Magnetization steps of spins 1/2 and 3/2 on a Möbius ladder with 3 rungs

Sites 1, 2, 3 have spin s = 1/2; sites 4, 5, 6 have spin s = 3/2. H = Σ J Sᵢ·Sⱼ over 9 bonds:
J = 4 on 1–4, 1–6, 2–5, 3–4, 3–6
J = 1 on 1–2, 2–3, 4–5, 5–6
Bound the lowest energy E(S) of each total spin. With M the total Sᶻ, which M are provably the ground state's in H − hM?

Bounds on E(S) are rounded outwards (lower ones down, upper ones up), and the largest ε is rounded up. Gaps, steps and percentages come from the printed numbers.

The polarized state has E(6) = 2×0.25 + 5×3 + 2×2.25 = 20. A magnon Σ uᵢS⁻ᵢ lowers this by ε if εuᵢ = Σⱼ J sⱼ(uᵢ − uⱼ). Here Σⱼ J sⱼ is 12.5 on {1,3}, 7 on {2}, 5.5 on {4,6} and 5 on {5}, which leads to ε(ε − 11/2)(ε − 19/2)(ε − 25/2)(ε² − (41/2)ε + 60) = 0. The largest ε is the top root of ε² − (41/2)ε + 60, just under 16.9629. With each spin split into 2s spins 1/2, magnons are bosons whose hard cores and SᶻSᶻ repulsion (J > 0) only raise the energy, so E(6 − k) ≥ 20 − 16.9629k, and ε is the saturation field.

For S = 4, split H − 12.5M into solvable pieces, whose minima add up to a lower bound. S(A) sums the spins on the sites A, and a ⊗ b → c gives the sizes of two spins and of their sum. M′ is a piece's own M:
  3 S₂·S₅ − 6M′ is least at 1/2 ⊗ 3/2 → 1: 3×(−1.25) − 6×1 = −9.75
  0.5 S₄·S₅ − 1.5M′ is least at 3/2 ⊗ 3/2 → 2: 0.5×(−0.75) − 1.5×2 = −3.375; likewise S₅·S₆
  1.5 S₄·S(1,3) − 2.25M′ is least at 3/2 ⊗ 1 → 1/2: 1.5×(−2.5) − 2.25×(1/2) = −4.875; likewise S₆·S(1,3)
  0.5 S₅·S(2,4) − 1.75M′ is least at 3/2 ⊗ 2 → 5/2: 0.5×(−0.5) − 1.75×(5/2) = −4.625; likewise S₅·S(2,6)
  0.5 S(1,3)·S(2,4) − M′ is least at 1 ⊗ 2 → 1: 0.5×(−3) − 1×1 = −2.5; likewise S(1,3)·S(2,6)
  2 S(1,3)·S(4,6) − 6M′ is least at 1 ⊗ 3 → 2: 2×(−4) − 6×2 = −20
Bonds in several pieces get their full J: 2×0.5 = 1 on 1–2, 4–5; 2 + 1.5 + 0.5 = 4 on 1–4; 3 + 2×0.5 = 4 on 2–5 (and bonds equivalent by symmetry). The pieces' fields total 6 + 2×2.25 + 2×1 = 12.5 on 1, 3; 6 + 2×1.75 + 2×1 = 11.5 on 2; 6 + 2.25 + 1.75 + 1.5 + 1 = 12.5 on 4, 6; 6 + 2×1.75 + 2×1.5 = 12.5 on 5. The field missing on single spins costs at most 1×(1/2) = 0.5. The sum is −9.75 − 2×3.375 − 2×4.875 − 2×4.625 − 2×2.5 − 20 − 0.5 = −61, so at M = S, E(S) ≥ −61 + 12.5S.

A moment bound minimizes ⟨H⟩ requiring only ⟨O†O⟩ ≥ 0 for spin polynomials O of a given degree (at degree 3, scalars and vectors on connected sites), and that S² acts as S(S+1) in the moments used. From degree 2 it also uses two facts about a sector's lowest state: ⟨[H, Sᵢ·Sⱼ×Sₖ]⟩ = 0, and ⟨[O, [H, O]]⟩ ≥ 0 for O = Σ c Sᵢ·Sⱼ. At S = 4 the sizes are 8 (<0.1 s), 39 (<0.1 s) and 105 (0.1 s) moments. Certified bounds on E(S), with the pieces retuned for each S:
S | multiplets | magnons ≥ | pieces ≥ | degree 1 ≥ | degree 2 ≥ | degree 3 ≥ | trial ≤
5 | 5 | 3.037 | 2.400 | −11.377 | 3.027 | 3.037 | 3.038
4 | 12 | −13.926 | −11.000 | −23.070 | −9.932 | −9.872 | −9.871
3 | 20 | −30.889 | −21.667 | −31.772 | −18.702 | −18.683 | −18.682
2 | 25 | −47.852 | −25.000 | −37.865 | −23.490 | −23.482 | −23.481
1 | 21 | −64.815 | −27.000 | −41.733 | −26.517 | −26.517 | −26.516
0 | 8 | −81.778 | −27.000 | −33.301 | −21.140 | −21.140 | −21.139

Relative to the spectrum's width, about 20 + 26.516 = 46.516, the worst gaps to the trial energies are 130% for magnons (at S = 0), 13% for pieces (at S = 0), 33% for degree 1 (at S = 1), 0.13% for degree 2 (at S = 4) and mere rounding for degree 3.

M = S is lowest wherever its trial energy − hS is below the lower bound − hS′ of every other spin S′. That proves these steps below saturation:
  M = 1 between h = 0 and −23.482 + 26.516 = 3.034
  M = 2 between h = −23.481 + 26.517 = 3.036 and −18.683 + 23.481 = 4.798
  M = 3 between h = −18.682 + 23.482 = 4.8 and −9.872 + 18.682 = 8.81
  M = 4 between h = −9.871 + 18.683 = 8.812 and 3.037 + 9.871 = 12.908
  M = 5 between h = 3.038 + 9.872 = 12.91 and 20 − 3.038 = 16.962
The widest of these, at 2/3 of the full M, spans 24% of the saturation field. With the upper and lower bounds swapped, the same test shows that S = 0 is never lowest at any h ≥ 0. The graph is bipartite, so Lieb–Mattis gives S = 1 at h = 0 without any numerics.